The hyperfine ground state of a metal ion with 21 nuclei

A spin 1, S₁, has H = Σ A S₁·I (model values, MHz) with 1 × ⁵¹V (I = 7/2, A = 60), 4 × ³¹P (I = 1/2, A = 30), 4 × ³¹P (I = 1/2, A = 20), 2 × ¹H (I = 1/2, A = 10), 6 × ³¹P (I = 1/2, A = 6), 1 × ³¹P (I = 1/2, A = 4), 1 × ¹⁴N (I = 1, A = −1) and 2 × ¹⁴N (I = 1, A = −2). Bound the lowest energy E₀.

Bounds are rounded outwards (lower ones down, upper ones up), term by term in the sums for δ. Errors come from the printed bounds.

E₀ is at least the sum of the minima of H's parts, and for spins a ≤ b a dot product lies between −a(b+1) and ab. Nucleus by nucleus, E₀ ≥ −60×1×(7/2 + 1) − 4×30×(1/2)×(1 + 1) − 4×20×(1/2)×(1 + 1) − 2×10×(1/2)×(1 + 1) − 6×6×(1/2)×(1 + 1) − 4×(1/2)×(1 + 1) − 1×1×1 − 2×2×1×1 = −535.

Call the groups' total spins S₂ to S₉. A star of bonds has no sign problem, so by Perron–Frobenius the ground state has each at its largest size, K = 7/2 for S₂, 4×1/2 = 2 for S₃, 4×1/2 = 2 for S₄, 2×1/2 = 1 for S₅, 6×1/2 = 3 for S₆, 1/2 for S₇, 1 for S₈ and 2×1 = 2 for S₉. Lieb–Mattis gives its total spin, S = |7/2 + 2 + 2 + 1 + 3 + 1/2 − 1 − 2 − 1| = 8. The collinear state gives E₀ ≤ −1×(60×7/2 + 30×2 + 20×2 + 10×1 + 6×3 + 4×1/2 + 1×1 + 2×2) = −345, and group by group E₀ ≥ −60×1×(7/2 + 1) − 30×1×(2 + 1) − 20×1×(2 + 1) − 10×1×(1 + 1) − 6×1×(3 + 1) − 4×(1/2)×(1 + 1) − 1×1×1 − 2×1×2 = −473.

Slice the couplings into nested layers, each with one coupling to a sum of spins S(…):
  30 S₁·S₂ ≥ −30×1×(7/2 + 1) = −135
  10 S₁·S(2,3) ≥ −10×1×(11/2 + 1) = −65
  10 S₁·S(2,3,4) ≥ −10×1×(15/2 + 1) = −85
  4 S₁·S(2,3,4,5) ≥ −4×1×(17/2 + 1) = −38
  2 S₁·S(2…6) ≥ −2×1×(23/2 + 1) = −25
  4 S₁·S(2…7) ≥ −4×1×(12 + 1) = −52
  −S₁·S₈ ≥ −1×1×1 = −1
  −2 S₁·S₉ ≥ −2×1×2 = −4
So E₀ ≥ −405.

The negative couplings give at least −5, and the positive ones can be treated better. Split S₁ into 2 spins 1/2, and minimize each alone. For spin 1/2 and A > 0 the ground state has every group up and the central spin down, mixed with single flip-flops. Its energy is −ΣAK/2 − δ, where the secular equation reads δ = Σ A²K/(2ΣAK + 2δ − A). Here 2ΣAK = 680 and A²K = 60²×7/2 = 12600, 30²×2 = 1800, 20²×2 = 800, 10²×1 = 100, 6²×3 = 108, 4²×1/2 = 8. The right side falls with δ, so upper and lower bounds alternate, starting from half the largest A:
  δ ≤ 30 gives δ ≥ 12600/680 + 1800/710 + 800/720 + 100/730 + 108/734 + 8/736 ≥ 18.52 + 2.53 + 1.11 + 0.13 + 0.14 + 0.01 = 22.44
  δ ≥ 22.44 gives δ ≤ 12600/664.88 + 1800/694.88 + 800/704.88 + 100/714.88 + 108/718.88 + 8/720.88 ≤ 18.96 + 2.6 + 1.14 + 0.14 + 0.16 + 0.02 = 23.02
  δ ≤ 23.02 gives δ ≥ 12600/666.04 + 1800/696.04 + 800/706.04 + 100/716.04 + 108/720.04 + 8/722.04 ≥ 18.917 + 2.586 + 1.133 + 0.139 + 0.149 + 0.011 = 22.935
  δ ≥ 22.935 gives δ ≤ 12600/665.87 + 1800/695.87 + 800/705.87 + 100/715.87 + 108/719.87 + 8/721.87 ≤ 18.923 + 2.587 + 1.134 + 0.14 + 0.151 + 0.012 = 22.947
So E₀ ≥ −5 − 2×(680/4 + 22.947) = −390.894.

From above, couple spins of sizes a and b to c (a ⊗ b → c), step by step. In a coupled state Sᵢ acts as gᵢS(X) (projection theorem), with g = 1 at first. Joining X to Y adds the energy G times the product S(X)·S(Y), where G = Σ A gᵢgⱼ over the bonds between them:
  Align S(2,3,4) to 15/2: g = 4/15 for spin 2 and 7/15 for spin 7/2.
  Align S(5,6,7) to 9/2: g = 1/9 for spin 1/2, 2/9 for spin 1 and 2/3 for spin 3.
  Align S(8,9) to 3: g = 1/3 for spin 1 and 2/3 for spin 2.
  S₁ with S(2,3,4), 1 ⊗ 15/2 → 13/2: product (48.75 − 2 − 63.75)/2 = −8.5, G = 60×(7/15) + 30×(4/15) + 20×(4/15) = 124/3, energy −1054/3; g scales by (2 − 8.5)/48.75 = −2/15 and 17/15.
  S(1,2,3,4) with S(5,6,7), 13/2 ⊗ 9/2 → 11: product (132 − 48.75 − 24.75)/2 = 29.25, G = 10×(−2/15)×(2/9) + 6×(−2/15)×(2/3) + 4×(−2/15)×(1/9) = −8/9, energy −26; g scales by (48.75 + 29.25)/132 = 13/22 and 9/22.
  S(1…7) with S(8,9), 11 ⊗ 3 → 8: product (72 − 132 − 12)/2 = −36, G = −1×(−13/165)×(1/3) − 2×(−13/165)×(2/3) = 13/99, energy −52/11.
So E₀ ≤ −1054/3 − 26 − 52/11 = −12608/33, with S = 8.

Diagonalizing 6164 states certifies −390.05 ≤ E₀ ≤ −390.04 MHz. Measured from the upper end, and relative to the 45.04 that it gains below the collinear state, the errors are 322% for nuclei, 184% for groups, 33% for layers, 1.9% for δ and 18% for the coupled state. At total Sᶻ = 8, ⟨Sᶻ⟩ ≈ −0.839 for S₁, 3.274 for S₂, 1.917 for S₃, 1.928 for S₄, 0.970 for S₅, 2.924 for S₆, 0.489 for S₇, −0.889 for S₈ and −1.776 for S₉, which add up to it apart from rounding.